Two qubits with Heisenberg exchange, and two modes with transverse and quadrature coupling

With Pauli matrices X, Y, Z and untruncated oscillators a and b, in units of a's quantum,
H = Z₁ + Z₂ + X₁X₂ + Y₁Y₂ + Z₁Z₂ + a†a + 0.5b†b + 0.3X₁(a + a†) + [0.3iY₂b† + h.c.].
Bound the ground energy E from below, by sums of squares and by constraints on the ground state's moments.

Bounds are rounded outwards (lower ones down, upper ones up). Gaps and percentages come from the printed numbers, unless stated otherwise.

H is real and commutes with Z₁Z₂(−1)^(a†a + b†b). A Ritz state with up to 6 quanta gives E ≤ −3.04797216, which is S ≈ 0.0480 below the uncoupled level at −3.000. Dropping the squares A†A with A = 0.3X₁ + a and 0.5A†A with A = 0.6iY₂ + b leaves −0.27 + Z₁ + Z₂ + X₁X₂ + Y₁Y₂ + Z₁Z₂, so E ≥ −3.2700, a gap of 4.6 S.

Any other squares A†A may be dropped too, if what remains acts on the qubits alone. Letting A combine a, a†, b, b† and qubit operators of the same symmetry gives −3.04856, closing 99.7% of that gap. No single further pair of terms, a Pauli operator times a lowering and a raising operator, gains much.

Pruned and rounded, such a certificate is H = R + Σ Qᵢⱼvᵢ†vⱼ, with Q positive semidefinite and given by its lower triangle:
v = (X₁, iY₂, X₁Z₂, Z₁X₂, iZ₁Y₂, a, a†, b, b†),
Q = [0.712; 0.358, 0.884; 0.206, 0.515, 0.305; −0.148, −0.353, −0.207, 0.144; 0.692, 0.354, 0.206, −0.148, 0.686; 0.197, 0.014, −0.008, 0.007, 0.104, 0.98; 0.103, 0.014, 0.008, −0.007, 0.104, 0, 0.02; 0.009, 0.173, 0.076, −0.052, −0.01, −0.005, −0.01, 0.475; −0.009, −0.127, −0.076, 0.052, −0.01, 0.01, 0.005, 0, 0.025].
Expanding reproduces H's terms with oscillators, for example:
X₁a: 0.197 + 0.103 = 0.3
iY₂b: −0.173 − 0.127 = −0.3
a†a: 0.98 + 0.02 = 1
b†b: 0.475 + 0.025 = 0.5
iY₂a: −0.014 + 0.014 = 0
X₁b: 0.009 − 0.009 = 0
X₁Z₂a: −0.008 + 0.008 = 0
Z₁X₂a: 0.007 − 0.007 = 0
iZ₁Y₂a: −0.104 + 0.104 = 0
X₁Z₂b: 0.076 − 0.076 = 0
What remains is R = −2.776 + 0.292(Z₁ + Z₂) − 0.03(X₁X₂ − Y₁Y₂) + 0.294Z₁Z₂, whose lowest eigenvalue gives E ≥ −3.07. This short version closes 90% of the first gap.

Allowing every A that is linear in the oscillators is the same as minimizing ⟨H⟩ over moments of degree 2 with all ⟨A†A⟩ ≥ 0, and gives −3.047984. An eigenstate also has ⟨[H, O]⟩ = 0, which that optimum violates. For example, with shares from unrounded bounds:
[H, iX₁Y₂b²] = 0.6X₁b + 2(Z₁b² − Z₂b²) + 2(X₁X₂b² − Y₁Y₂b²) − iX₁Y₂b² has the mean −3.1e-4. Imposed alone, it closes under 1% of what is left.
A ground state has ⟨O†[H, O]⟩ ≥ 0 as well, since O cannot lower its energy. The cases that limit the fourth moments are
O = a²: ⟨0.6X₁a†²a + 2a†²a²⟩ ≤ 0.
O = ab: ⟨0.3iY₂a†b†a + 0.3X₁a†b†b + 1.5a†b†ab⟩ ≤ 0.
O = b²: ⟨0.6iY₂b†²b + b†²b²⟩ ≤ 0.

In the table O runs over the products whose commutator fits the degree, and ⟨Oᵢ†[H, Oⱼ]⟩ is a positive matrix.
constraints | moments | lower bound | gap/S | time
degree 2: squares | 65 | −3.047984 | 2.5e-4 | 20 ms
and [H, O] | 65 | −3.0479743 | 4.5e-5 | 20 ms
and O†[H, O] | 65 | −3.0479743 | 4.5e-5 | 60 ms
degree 4: squares alone | 291 | −3.047984 | 2.5e-4 | 0.2 s
and O†[H, O] for O = a², ab, b² | 291 | −3.04797219 | 6.3e-7 | 0.2 s
and [H, O] | 291 | −3.04797217 | 2.1e-7 | 0.3 s
and O†[H, O] | 291 | −3.04797217* | 2.1e-7 | 0.8 s
*Proved, but the solver was too inaccurate to tell whether these constraints give more.
Squares of degree 4 alone gain nothing, as their quartic terms cannot cancel. The solver's residuals are bounded with the ground state's ‖aᵏψ‖ ≤ 0.3ᵏ and ‖bᵏψ‖ ≤ 0.6ᵏ, which follow from taking those powers for O. Maximizing ⟨H⟩ under the last row's constraints gives E ≤ −3.0479721 with no trial state.

With ⟨H⟩ held below the Ritz bound, the sixth row encloses these moments of the equal mixture of ground states:
moment | first row's optimum (uncertified) | proved
⟨Z₁⟩ | −0.012 | [−0.0125, −0.0124]
⟨Z₂⟩ | −0.009 | [−0.0092, −0.0091]
⟨X₁X₂⟩ | −0.983 | [−0.9832, −0.9831]
⟨Y₁Y₂⟩ | −0.986 | [−0.9865, −0.9864]
⟨Z₁Z₂⟩ | −0.970 | [−0.9700, −0.9699]
⟨X₁a⟩ | −0.074 | [−0.0742, −0.0741]
⟨iY₂b⟩ | 0.092 | [0.0915, 0.0916]
⟨a²⟩ | 0.022 | [0.0222, 0.0223]
⟨a†a⟩ | 0.007 | [0.0066, 0.0067]